The scattering parameter of the Hulthén potential in the d wave, bounded by its Born series

In the continuum in three dimensions, H = −∇² + g v(r) (ħ = 1, mass ½), with v(r) = 1/(e^r − 1). At zero energy and ℓ = 2 the radial function R approaches r² − a/r³. How tightly do N Born terms confine a at g = 80 and g = −11.6, and what changes with ℓ = 3?

Bounds are rounded outwards (lower ones down, upper ones up), as is the limit on the eigenvalues x, but coefficients in formulas go to the nearest. Percentages, except shares of μ, come from the printed numbers.

In the Born series a = m₀g − m₁g² + m₂g³ − …, each order inserts v and the zero-energy Green function min(r, s)²/(5 max(r, s)³) once more. Piecewise Taylor polynomials enclose these nested integrals in 1.6 s:

m₀ = ∫ r⁶ v dr/5 ≈ 145.2023
m₁ ≈ 2.170683, m₂ ≈ 0.08983396, m₃ ≈ 0.005188107, m₄ ≈ 0.0003465856, m₅ ≈ 0.00002489800, m₆ ≈ 1.859856×10⁻⁶

These are moments of a positive measure μ on the eigenvalues x of the Birman–Schwinger kernel K = √v (−∇²)⁻¹ √v, and a = ∫ g dμ/(1 + gx). Here Tr K = π²/30 ≈ 0.32899 and Tr K⁴ ≈ 0.000045971, which exceeds each x⁴, so 0 < x < 1/12.1. For g > −12.1, Jensen's inequality for dμ shows that 145.202g/(1 + 0.0149494g) is below a for repulsion and above it for attraction. For x dμ it gives a ≤ 145.202g − 2.17068g²/(1 + 0.0413851g). For (1 − 12.1x)dμ, whose mean is (m₁ − 12.1m₂)/(m₀ − 12.1m₁) ≈ 0.00911148, it gives a ≥ 133.674g/(1 + 0.00911148g) + 11.5278g/(1 + 10g/121). With m₀m₂ − m₁² ≈ 8.3322, m₀m₃ − m₁m₂ ≈ 0.55832 and m₁m₃ − m₂² ≈ 0.0031916, the two-point Gauss rule sharpens the first formula to (145.202g + 7.55899g²)/(1 + 0.0670077g + 0.000383042g²). Decimals are shown rounded, while these formulas, the Born sums and the bounds use unrounded ones. The tables use such rules for N moments, fixing nodes at the ends of the range as needed (Radau, Lobatto), and gaps are relative to a as found by direct integration.

At g = 80 the series diverges, its radius being below m₀/m₁ ≈ 66.89:
N | Born sum | lower | upper | gap
1 | 11616 | 1526 | 11617 | 138%
2 | −2276 | 5289 | 9792 | 62%
3 | 43720 | 6306 | 8394 | 29%
4 | −168800 | 6808 | 7782 | 13%
5 | 966900 | 7100 | 7554 | 6.2%
6 | −5560000 | 7210 | 7423 | 2.9%
7 | 3.344×10⁷ | 7257 | 7356 | 1.4%
Direct integration (uncertified) gives 7312, so the lower bound has 52% of the slack at N = 4.

At g = −11.6 the sector has no bound state, since 11.6 < 12.1:
N | Born sum | lower | upper | gap
1 | −1684 | −40762 | −1684 | 1340%
2 | −1976 | −8753 | −2037 | 230%
3 | −2117 | −4970 | −2246 | 93%
4 | −2211 | −3991 | −2432 | 53%
5 | −2283 | −3627 | −2618 | 35%
6 | −2344 | −3448 | −2780 | 23%
7 | −2397 | −3312 | −2873 | 15%
Direct integration (uncertified) gives −2920, so the four-term sum misses by 24% and the Gauss rule by 17%.

With ℓ = 3, R approaches r³ − a/r⁴:
m₀ = ∫ r⁸ v dr/7 ≈ 5771.568
m₁ ≈ 18.19921, m₂ ≈ 0.2622539, m₃ ≈ 0.006370018
Now Tr K = π²/42 ≈ 0.23499 and Tr K³ ≈ 0.00012835, so 0 < x < 1/19.8. For g > −19.8, 5681.62g/(1 + 0.00240363g) + 89.9452g/(1 + 5g/99) ≤ a ≤ 5771.57g − 18.1992g²/(1 + 0.0144102g). At g = 80 that is 382651 ≤ a ≤ 407622, around the integrated 397504, a gap of 6.3% instead of 29%. The Gauss rule (5771.57g + 137.961g²)/(1 + 0.0270569g + 0.0000398782g²) gives a ≥ 393207. Numerically, the largest x is 1/23.15 instead of 1/12.69, and its share of μ 0.54% instead of 4.9%.